Classical Heisenberg spins on the kagome bilayer, with J₁, J₁′, J₂, J₃ and J₄

The infinite kagome bilayer consists of the integer points (x, y, z) with z = 0 or 1, and x and y not both even, with metric R² = x² + xy + y² + z². Each site has a classical unit vector S in three dimensions, and H = Σ J Sᵢ·Sⱼ, counting each pair once, with couplings labelled by symmetry class.

class | R² | example | pairs per site
1 | 1 | (1,0,0) to (0,1,0), Δz = 0 | 2
1′ | 1 | (1,0,0) to (1,0,1), Δz = ±1 | 1/2
2 | 2 | (0,1,0) to (1,0,1) | 2
3 | 3 | (−1,0,0) to (0,1,0) | 2
4 | 4 | (−1,0,0) to (0,1,1), Δz = ±1 | 2

Bound the ground-state energy per site, E₀, for (J₁, J₁′, J₂, J₃, J₄) = (8, 8, 1, 3, 3), (6, 6, 3, 2, 1), (20, −13, 10, 3, −3) and (−4, 3, 1, 2, −1).

Upper bounds given as decimals are rounded up. Gaps come from the printed bounds.

The Luttinger–Tisza method relaxes |S| = 1 on every site to ⟨|S|²⟩ = 1 on average. The energy is then a quadratic form in Fourier modes, so E₀ ≥ min λ(k), where λ is the lowest eigenvalue of Λ = ½ Σ J e^(ik·r), summed over the separations r from one sublattice to another. Here k·r = ux + vy, and the sublattices are those of (0,1,0), (1,0,0), (0,1,1), (1,0,1), (1,1,0) and (1,1,1). The nonzero upper entries are
Λ₁₂ = Λ₃₄ = J₁ cos(u−v) + J₃ cos(u+v)
Λ₁₃ = Λ₂₄ = Λ₅₆ = (1/2)J₁′
Λ₁₄ = Λ₂₃ = J₂ cos(u−v) + J₄ cos(u+v)
Λ₁₅ = Λ₃₆ = J₁ cos u + J₃ cos(u−2v)
Λ₁₆ = Λ₃₅ = J₂ cos u + J₄ cos(u−2v)
Λ₂₅ = Λ₄₆ = J₁ cos v + J₃ cos(2u−v)
Λ₂₆ = Λ₄₅ = J₂ cos v + J₄ cos(2u−v)

Symmetric points of the zone, with some exact eigenvalues, are:
k₁ = (0°, 0°): (J₁′ − 2J₁ − 2J₂ − 2J₃ − 2J₄)/2 (×2), (4J₁ − J₁′ − 4J₂ + 4J₃ − 4J₄)/2, (2J₂ + 2J₄ − 2J₁ − J₁′ − 2J₃)/2 (×2), (4J₁ + J₁′ + 4J₂ + 4J₃ + 4J₄)/2
k₂ = (90°, 0°): (2J₁ + J₁′ + 2J₂ − 2J₃ − 2J₄)/2, (2J₁ − J₁′ − 2J₂ − 2J₃ + 2J₄)/2, −J₁′/2, (2J₂ + 2J₃ − 2J₁ − J₁′ − 2J₄)/2, J₁′/2, (J₁′ + 2J₃ + 2J₄ − 2J₁ − 2J₂)/2
k₃ = (−60°, 60°): (J₁ + J₁′ + J₂ − 2J₃ − 2J₄)/2 (×2), (2J₂ + 4J₃ − 2J₁ − J₁′ − 4J₄)/2, (J₁ − J₁′ − J₂ − 2J₃ + 2J₄)/2 (×2), (J₁′ + 4J₃ + 4J₄ − 2J₁ − 2J₂)/2

For (8, 8, 1, 3, 3), in terms of each class's mean C = ⟨Sᵢ·Sⱼ⟩, the energy per site is E = 16C₁ + 4C₁′ + 2C₂ + 6C₃ + 6C₄ ≥ −34. A squared sum of the spins a, b, c, … of a cluster is never negative, and averaging it over the cluster's symmetry images constrains these means. Brackets give the classes of its pairs.
On the equilateral triangle a (1,0,0), b (0,1,0), c (1,1,0) [all pairs in class 1], ⟨|a + b + c|²⟩ = 3 + 6C₁, so L₁ = 1 + 2C₁ ≥ 0.
On the 6-site cluster a (1,−1,0), b (−1,0,0), c (0,1,0), d (1,−1,1), e (−1,0,1), f (0,1,1) [ad, be, cf in class 1′; ab, ac, bc, de, df, ef in 3; ae, af, bd, bf, cd, ce in 4], ⟨|a + b + c + d + e + f|²⟩ = 6 + 6C₁′ + 12C₃ + 12C₄, so L₂ = 1 + C₁′ + 2C₃ + 2C₄ ≥ 0.
On a (1,0,0), b (0,1,0), c (1,1,0), d (1,0,1), e (0,1,1), f (1,1,1) [ab, ac, bc, de, df, ef in 1; ad, be, cf in 1′; ae, af, bd, bf, cd, ce in 2], ⟨|a + b + c + d + e + f|²⟩ = 6 + 12C₁ + 6C₁′ + 12C₂, so L₃ = 1 + 2C₁ + C₁′ + 2C₂ ≥ 0. So E + 11 = 7L₁ + 3L₂ + L₃ ≥ 0.
In floating point, λ = −11, −11, −11 at the symmetric points. The least found is −11, at every k sampled.
Coplanar spins at azimuth k·r + φ on the site at r (one φ for each sublattice), with k = (120°, 60°), φ = (0°, 180°, 180°, 0°, 0°, 180°), all at polar angle 90° (as whenever none is given), have C = (−1/2, −1, 1/2, 1, −1) and E = −11. So E₀ = −11. Relative to the size of the upper bound, the gaps were 209% (bonds) and 0 (squares). The lower bound used only ⟨|S|²⟩ = 1, so it holds for every mode. The uniform mode has eigenvalue 34, so at magnetization M, E ≥ −11 + 45M², and a field h ≥ 90, which adds −hM, saturates the spins.

For (6, 6, 3, 2, 1), E = 12C₁ + 3C₁′ + 6C₂ + 4C₃ + 2C₄ ≥ −27.
On (1,−1,0), (−1,0,0), (0,1,0) [all pairs in class 3], ⟨|a + b + c|²⟩ = 3 + 6C₃, so L₄ = 1 + 2C₃ ≥ 0. So E + 9 = 3L₁ + L₂ + 3L₃ + L₄ + (1 − C₁′) ≥ 0.
Here λ = −9, −5, −4 at the symmetric points. The least found is −9, at k₁.
Coplanar spins with k = (0°, 0°), φ = (0°, −120°, 0°, −120°, 120°, 120°) have C = (−1/2, 1, −1/2, −1/2, −1/2) and E = −9. So E₀ = −9. The gaps were 200% (bonds) and 0 (squares).

For (20, −13, 10, 3, −3), E = 40C₁ − (13/2)C₁′ + 20C₂ + 6C₃ − 6C₄ ≥ −157/2.
On (1,0,0), (0,1,0), (1,1,1) [ab in 1; ac, bc in 2], L₅ = ⟨|a + b + c|²⟩ = 3 + 2C₁ + 4C₂ ≥ 0.
On the rectangle a (−1,0,0), b (0,1,0), c (−1,0,1), d (0,1,1) [ac, bd in 1′; ab, cd in 3; ad, bc in 4], ⟨|a + b − c − d|²⟩ = 4 − 4C₁′ + 4C₃ − 4C₄, so L₆ = 1 − C₁′ + C₃ − C₄ ≥ 0. So E + 73/2 = 15L₁ + 5L₅ + 6L₆ + (1/2)(1 − C₁′) ≥ 0.
Here λ = −73/2, −73/2, −73/2 at the symmetric points. The least found is −73/2, at every k sampled.
Coplanar spins with k = (0°, 0°), φ = (0°, 120°, 0°, 120°, −120°, −120°) have C = (−1/2, 1, −1/2, −1/2, −1/2) and E = −73/2. So E₀ = −73/2. The gaps were 115% (bonds) and 0 (squares).

For (−4, 3, 1, 2, −1), E = −8C₁ + (3/2)C₁′ + 2C₂ + 4C₃ − 2C₄ ≥ −35/2.
On (1,0,0), (−1,1,0), (0,1,0) [ac, bc in 1; ab in 3], L₇ = ⟨|a + b − c|²⟩ = 3 − 4C₁ + 2C₃ ≥ 0.
On (−1,1,0), (0,1,0), (1,0,1) [ab in 1; bc in 2; ac in 4], L₈ = ⟨|b + c − a|²⟩ = 3 − 2C₁ + 2C₂ − 2C₄ ≥ 0. So E + 19/2 = (1/2)L₄ + (3/2)L₇ + L₈ + (3/2)(1 + C₁′) ≥ 0.
Here λ = −11/2, −19/2, −7 at the symmetric points. The least found is −19/2, at k₂.
Coplanar spins with k = (70.5°, 0°), φ = (0°, 0°, 180°, 180°, 0°, 180°) have C = (0.55587, −1, −0.55587, −0.03651, 0.03651) and E ≤ −7.2777. Noncoplanar spins, optimized in the 24-site cell with periods (4,0,0), (0,4,0) (directions not listed), have C = (1/2, −1, −1/2, −1/2, 1/2) and E = −19/2. So E₀ = −19/2. The gaps were 84% (bonds) and 0 (squares).